Three electrons on a ring with a well

Three electrons (ħ = m = 1) move in the continuum on a ring of circumference 10, with −5 ≤ x ≤ 5, in the potential v(x) = −0.2χ[−0.25, 0.25], where χ is 1 on its interval and 0 elsewhere. They have the softened Coulomb repulsion w(r) = 0.5/√(r² + 1) along the chord r = (10/π)|sin(πΔx/10)|. E is the lowest doublet without flux. What does a flux Φ of half a quantum do?

Bounds, including those on w and one-electron levels, are rounded outwards (lower ones down, upper ones up). Tabulated gaps come from the printed numbers.

The lowest one-electron levels are:
Φ | orbital | free wavenumber | energy to first order in v | certified at least
0 | 1 | 0 | 0 − 0.010 | −0.012
0 | 2, 3 | ±(1/5)π | 0.197 − 0.010 ± 0.010 | 0.177, 0.197
0 | 4, 5 | ±(2/5)π | 0.790 − 0.010 ± 0.009 | 0.770, 0.788
½ | 1, 2 | ±(1/10)π | 0.049 − 0.010 ± 0.010 | 0.027, 0.049
½ | 3, 4 | ±(3/10)π | 0.444 − 0.010 ± 0.010 | 0.424, 0.443
Dropping w gives E ≥ −2 × 0.012 + 0.177 = 0.153, and w ≥ w(10/π) ≥ 0.149 for each of three pairs raises that to 0.600.

A preliminary trial state gives E ≤ 0.82. Bazley's inequality w ≥ P[P(w + c)⁻¹P]⁻¹P − c holds for any projection P and shift c > 0. If P keeps the orbital products with energy under the cutoff 0.82 + 3c, all others stay at or above 0.82, and a finite matrix gives the bound. Projected singly, the pairs in the orbitals (1,1,2), even or odd under exchange, would trade means for harmonic means:
pair | number | ⟨w⟩ | 1/⟨1/(w + 0.02)⟩ − 0.02
(1,1) even | 1 | 0.253 | 0.218
(1,2) odd | 1.5 | 0.250 − 0.071 ≈ 0.179 | 0.173
(1,2) even | 0.5 | 0.250 + 0.071 ≈ 0.321 | 0.285
First order is about 0.153 + 0.253 + 1.5 × 0.179 + 0.5 × 0.321 ≈ 0.835. The cutoff 0.88 keeps ten doublets and gives 0.794. The best trial state's main configurations in the first eight orbitals have these uncertified weights.
orbitals | energy | in that matrix's lowest state | in the best trial state
(1,1,2) | −2 × 0.012 + 0.177 = 0.153 | 0.9800 | 0.9683
(2,3,3) | 0.177 + 2 × 0.197 = 0.571 | 0.0184 | 0.0202
(1,2,4) | −0.012 + 0.177 + 0.770 = 0.935 | left out | 0.0049
(1,3,5) | −0.012 + 0.197 + 0.788 = 0.973 | left out | 0.0043
(1,2,2) | −0.012 + 2 × 0.177 = 0.342 | 0.0008 | 0.0008
(1,3,3) | −0.012 + 2 × 0.197 = 0.382 | 0.0006 | 0.0005
(2,4,4) | 0.177 + 2 × 0.770 = 1.717 | left out | 0.0003
all others | – | 0.0002 | 0.0007

Rayleigh–Ritz gives upper bounds, and gaps are relative to w's effect, 0.664.
c | cutoff | states | lower | upper | gap | time
0.02 | 0.88 | 10 | 0.794 | 0.827 | 5.0% | 30 ms
0.3 | 1.72 | 31 | 0.8145 | 0.8178 | 0.50% | 30 ms
0.7 | 2.92 | 82 | 0.81633 | 0.81677 | 0.066% | 30 ms
2 | 6.82 | 280 | 0.816646 | 0.816673 | 0.0041% | 70 ms
5 | 15.82 | 986 | 0.8166640 | 0.8166666 | 0.00039% | 0.50 s
At the fixed cutoff 6.82, c = 0.1 gives 0.816535, c = 1 gives 0.816628, c = 2 gives 0.816646 and c = 2.2 gives only the omitted states' 6.82 − 3 × 2.2 = 0.22. Altogether 0.8166640 ≤ E ≤ 0.8166666. Even without w, the enclosures of the orbital energies would leave a gap of 1.9×10⁻⁶.

The same method encloses the other states.
state | bound without w | main orbitals and weight | lower | upper | minus E
lowest quartet at Φ = 0 | 0.362 | (1,2,3), over 99% | 0.942628 | 0.942648 | [0.1259614, 0.1259840]
lowest doublet at Φ = ½ | 0.103 | (1,1,2), 96% | 0.7692134 | 0.7692220 | [−0.0474532, −0.0474420]
lowest quartet at Φ = ½ | 0.500 | (1,2,3), over 99% | 1.080160 | 1.080180 | [0.2634934, 0.2635160]
The flux lowers the ground state by between 0.0474420 and 0.0474532. The ground state is a doublet at both fluxes.

Other repulsions give:
w | ground state at Φ = 0 | at Φ = ½ | shift
0.05/√(r² + 1) | doublet [0.22215, 0.22216] | doublet [0.17288, 0.17289] | [−0.04928, −0.04926]
0.125/√(r² + 1) | doublet [0.32338, 0.32339] | doublet [0.27457, 0.27459] | [−0.04882, −0.04879]
0.25/√(r² + 1) | doublet [0.49008, 0.49009] | doublet [0.44188, 0.44190] | [−0.04821, −0.04818]
0.75/√(r² + 1) | doublet [1.13534, 1.13536] | doublet [1.08822, 1.08824] | [−0.04714, −0.04710]